A one-dimensional cluster A₂BC with contact forces

The real line holds two bosons A of mass 9, one particle B of mass 1 and a fixed centre C. H = Σpᵢ²/2mᵢ + Σgᵢⱼδ(xᵢ − xⱼ) over six pairs (ħ = 1), where g(AA) = 1, g(AB) = −1, g(AC) = −2 and g(BC) = 1. Is A₂BC stable, and where is the bottom E of its spectrum?

Decimal bounds, including those on the margin of stability, are rounded outwards (lower ones down, upper ones up). Percentages come from the printed bounds.

A pair of reduced mass μ has the cusp exp(−κ|x|), with κ = −μg: κ(AA) = −1 × 9/2 = −9/2, κ(AB) = 1 × 9/10 = 9/10, κ(AC) = 2 × 9 = 18 and κ(BC) = −1 × 1 = −1. So AB is bound at −½ × 9/10 × 1 = −9/20 and AC is bound at −½ × 18 × 2 = −18.

Share each particle's kinetic energy equally among its attractive pairs (two for A, two for B), which then have reduced masses μ(AB) = 9/5 and μ(AC) = 18. Dropping the AA and BC repulsion leaves E ≥ −Σμg²/2 = −369/5 = −73.8000.

Barta: E is at least the least Hψ/ψ of any positive ψ. The product ψ of the six cusps cancels every δ, and decays in each gap at the rate a = Σκ of the pairs spanning it. With vᵢ = −∂ᵢ ln ψ/mᵢ, the six orderings up to reflection have
ordering | a | v | Hψ/ψ = −Σ½mv² | probability
AABC | 72/5, 189/5, 35 | −8/5, −13/5, 14/5, 0 | −288/25 − 1521/50 − 98/25 = −2293/50 | 0.0044
AACB | 72/5, 189/5, 4/5 | −8/5, −13/5, 0, 4/5 | −288/25 − 1521/50 − 8/25 = −2113/50 | 0.1914
ABAC | 72/5, 67/5, 35 | −8/5, 1, −12/5, 0 | −288/25 − 1/2 − 648/25 = −1897/50 | 0.0123
ABCA | 72/5, 67/5, 72/5 | −8/5, 1, 0, 8/5 | −288/25 − 1/2 − 288/25 = −1177/50 | 0.0300
ACAB | 72/5, 67/5, 4/5 | −8/5, 0, 7/5, 4/5 | −288/25 − 441/50 − 8/25 = −1033/50 | 0.5398
BAAC | 4/5, 67/5, 35 | −4/5, −7/5, −12/5, 0 | −8/25 − 441/50 − 648/25 = −1753/50 | 0.2221
The least value, in AABC, proves E ≥ −2293/50 = −45.8600. The probabilities go as 1/Πa, and averaging with their unrounded values gives E ≤ −28.4016.

The v need not be a gradient. Squaring ∂ᵢ + mᵢvᵢ proves E ≥ −max Σ½mv² whenever the separation speeds of two neighbours, before and after their exchange, add up to at least −2g: −2 for AA, 2 for AB, 4 for AC and −2 for BC. The centre C keeps v = 0. The optimum rounds to this, with v reversed and negated in mirror images.
ordering | v | Σ½mv²
AABC | −1.1, −2.1, 2.79, 0 | 29.18205
AACB | −1.22, −2.22, 0, 0.79 | 29.18765
ABAC | −1.41, 0.78, −2.11, 0 | 29.2851
ABCA | −1.67, 1, 0, 1.89 | 29.1245
ACAB | −1.79, 0, 1.78, 1.11 | 29.2923
BAAC | −1.02, −1.21, −2.21, 0 | 29.0871
In ACAB, for instance, AC has 1.79 + 2.21 = 4 with CAAB, CA has 1.78 + 2.22 = 4 with AACB and AB has −0.67 + 2.67 = 2 with ACBA. Hence E ≥ −29.2923.

For an upper bound, let the rate in a gap depend freely on the two groups that it separates: a = 15.1 for A–ABC, 0.95 for B–A₂C, 34.4 for C–A₂B, 35.6 for A₂–BC and 14.8 for AB–AC.
ordering | probability, rounded to sum to 1 | v | Σ½mv² | contacts Σga
AABC | 0.0059 | −151/90, −41/18, 1.2, 0 | 36.73 | 15.1 − 35.6 + 34.4 = 13.9
AACB | 0.2125 | −151/90, −41/18, 0, 0.95 | 36.47 | 15.1 − 71.2 + 0.95 = −55.15
ABAC | 0.0141 | −151/90, 0.3, −98/45, 0 | 34.05 | −15.1 − 14.8 − 68.8 = −98.7
ABCA | 0.0321 | −151/90, 0.3, 0, 151/90 | 25.38 | −15.1 + 14.8 − 30.2 = −30.5
ACAB | 0.5111 | −151/90, 0, 277/180, 0.95 | 23.78 | −30.2 − 29.6 − 0.95 = −60.75
BAAC | 0.2243 | −0.95, −277/180, −98/45, 0 | 32.45 | −0.95 + 14.8 − 68.8 = −54.95
The unrounded entries give E ≤ −28.6936, and sums of 3, 8 and 24 such functions, with identical particles told apart and then symmetrized, give −28.7403, −28.8428 and −28.8897 (1.3 s).

Against E ≤ −28.8897, relative gaps are 155% for shared kinetic energy, 59% for Barta and 1.1% for the unrounded v, whose bound is −29.2119 (20 ms). Dropping the AA repulsion lowers that to −36.525. Dropping the BC repulsion lowers that to −30.480. Uncertified, the optimum's multipliers (and the trial state) give probability 0.457 (0.493) to ACAB, 0.253 (0.231) to AACB and 0.230 (0.222) to BAAC, the trial state's three likeliest orderings, while ⟨δ⟩ is 5.61 (6.30) for AA, 0.96 (0.93) for AB, 15.74 (15.78) for AC and 0.87 (0.87) for BC.

The same bound on the fragments gives thresholds of at least −28.6990 for B + A₂C, −369/20 for AB + AC, at least −18.0019 for A + ABC, at least −1.2023 for C + A₂B and 0 for A₂ + BC. So A₂BC is stable, by at least 0.1907, or about 0.66% of |E|.